15 particles with the inverse-cube repulsion 1/r³ in a periodic 2D cell

15 identical classical particles lie in a periodic cell of area 15, which is a 60° rhombus. They and their images interact by v(r) = 1/r³. Enclose e₀, the least value of the energy per particle e.

Bounds, including those on the frustration, are rounded outwards (lower ones down, upper ones up). Gaps come from the printed bounds.

The edges are 4.162, 4.162, and the wave exp(2πik·x) with indices (n₁ n₂) has k² = q/12.99, where q = n₁² + n₂² − n₁n₂. Take Ewald's split v = s + w with s = ∫ exp(−τr²) τ^(1/2) dτ/Γ(3/2) over τ > π, and let a hat denote the Fourier transform. Then e = b + ½ Σ s(r) + ½ Σ m ŵ(k). The first sum is over a particle's partners and images, averaged over particles, and the second over k ≠ 0, with m = |Σ exp(2πik·x)|²/225. The constant is b = [ŵ(0) − w(0)]/2 = 4.18879. Both sums are nonnegative, so e₀ ≥ 4.188.

A Bravais lattice fits if its reciprocal basis has integer indices with determinant ±15. The best found are:
basis | q | first three r (partners) | ½ Σ s | ½ Σ m ŵ | e, at most
(1 4) (4 1) | 13, 13 | 1 (4), 1.387 (2), 1.442 (2) | 0.2008 | 0.1265 | 4.5161
(3 0) (1 5) | 9, 21 | 0.832 (2), 1.271 (4), 1.665 (2) | 0.409 | 0.224 | 4.822
(3 3) (2 −3) | 9, 19 | 0.832 (2), 1.209 (2), 1.387 (2) | 0.410 | 0.225 | 4.824
(1 3) (5 0) | 7, 25 | 0.734 (2), 1.387 (2), 1.442 (2) | 0.855 | 0.410 | 5.454
The best of 304 numerical descents is lower by 0.0091. A particle's nearest partners average 0.8 at 0.96, 1.6 at 1.00, 0.8 at 1.05, 0.8 at 1.12, 0.8 at 1.15–1.16 and 0.4 at 1.21, and its verified energy gives e₀ ≤ 4.5070.

Following Delsarte and Yudin, move a function g(x) = Σ g_k cos(2πk·x)/15 from the first sum to the second. Both stay nonnegative if g lies below s summed over images and g_k ≥ −ŵ(k), and the bound rises by [g₀ − g(0)]/2. Linear programs find g, and Taylor bounds on boxes prove the inequality. Gaps are relative to the 0.318 between b and the upper bound. Unused waves have g_k = 0, so their ½ Σ m ŵ is dropped, which is listed for the best trial on the same scale. The relaxed (dual) optimum can give an unused wave an impossible m ≤ −0.002, and the first with k² < 5.5 is named.
q up to | waves | lower bound | gap | dropped | violated | seconds
4 | 18 | 4.279 | 72% | 38% | m(3 2) = −0.21 | 0.06
7 | 30 | 4.311 | 62% | 36% | m(3 3) = −0.31 | 0.1
13 | 54 | 4.385 | 38% | 12% | m(5 4) = −0.076 | 0.1
28 | 108 | 4.4534 | 17% | under 0.1% | m(6 5) = −0.088 | 0.09
43 | 162 | 4.4571 | 16% | under 0.1% | m(9 5) = −0.054 | 0.1
64 | 240 | 4.4576 | 16% | under 0.1% | m(9 7) = −0.031 | 0.1
So 4.4576 ≤ e₀ ≤ 4.5070.

Some waves of the best certificate, with m averaged over those related by symmetry (uncertified; 0 means zero within the solvers' tolerance):
indices | number | q | k | ŵ | ŵ + g_k | m, relaxed | m, trial
(1 1) | 6 | 1 | 0.277 | 4.54 | 4.95 | 0 | 0.0002
(2 1) | 6 | 3 | 0.481 | 1.75 | 1.86 | 0 | 0.00069
(2 2) | 6 | 4 | 0.555 | 1.18 | 1.21 | 0 | 0.00053
(3 2) | 12 | 7 | 0.734 | 0.406 | 0.317 | 0 | 0.0026
(3 3) | 6 | 9 | 0.832 | 0.212 | 0.0891 | 0 | 0.0062
(4 2) | 6 | 12 | 0.961 | 0.0834 | 0 | 0.027 | 0.061
(4 3) | 12 | 13 | 1.000 | 0.0617 | 0 | 0.12 | 0.15
(4 4) | 6 | 16 | 1.110 | 0.0255 | 0 | 0.74 | 0.44
(5 3) | 12 | 19 | 1.209 | 0.0108 | 0 | 0.0025 | 0.042
(5 4) | 12 | 21 | 1.271 | 0.00612 | 0.0072 | 0 | 0.039
Over all waves, and from unrounded values, the trial's ½ Σ (ŵ + g_k) m is 42% of the gap, with 10% from (3 2), and its pairs' s − g is the rest.

The infinite triangular crystal has e = 4.4464. This cell provably frustrates it, by between 0.011 and 0.061 per particle.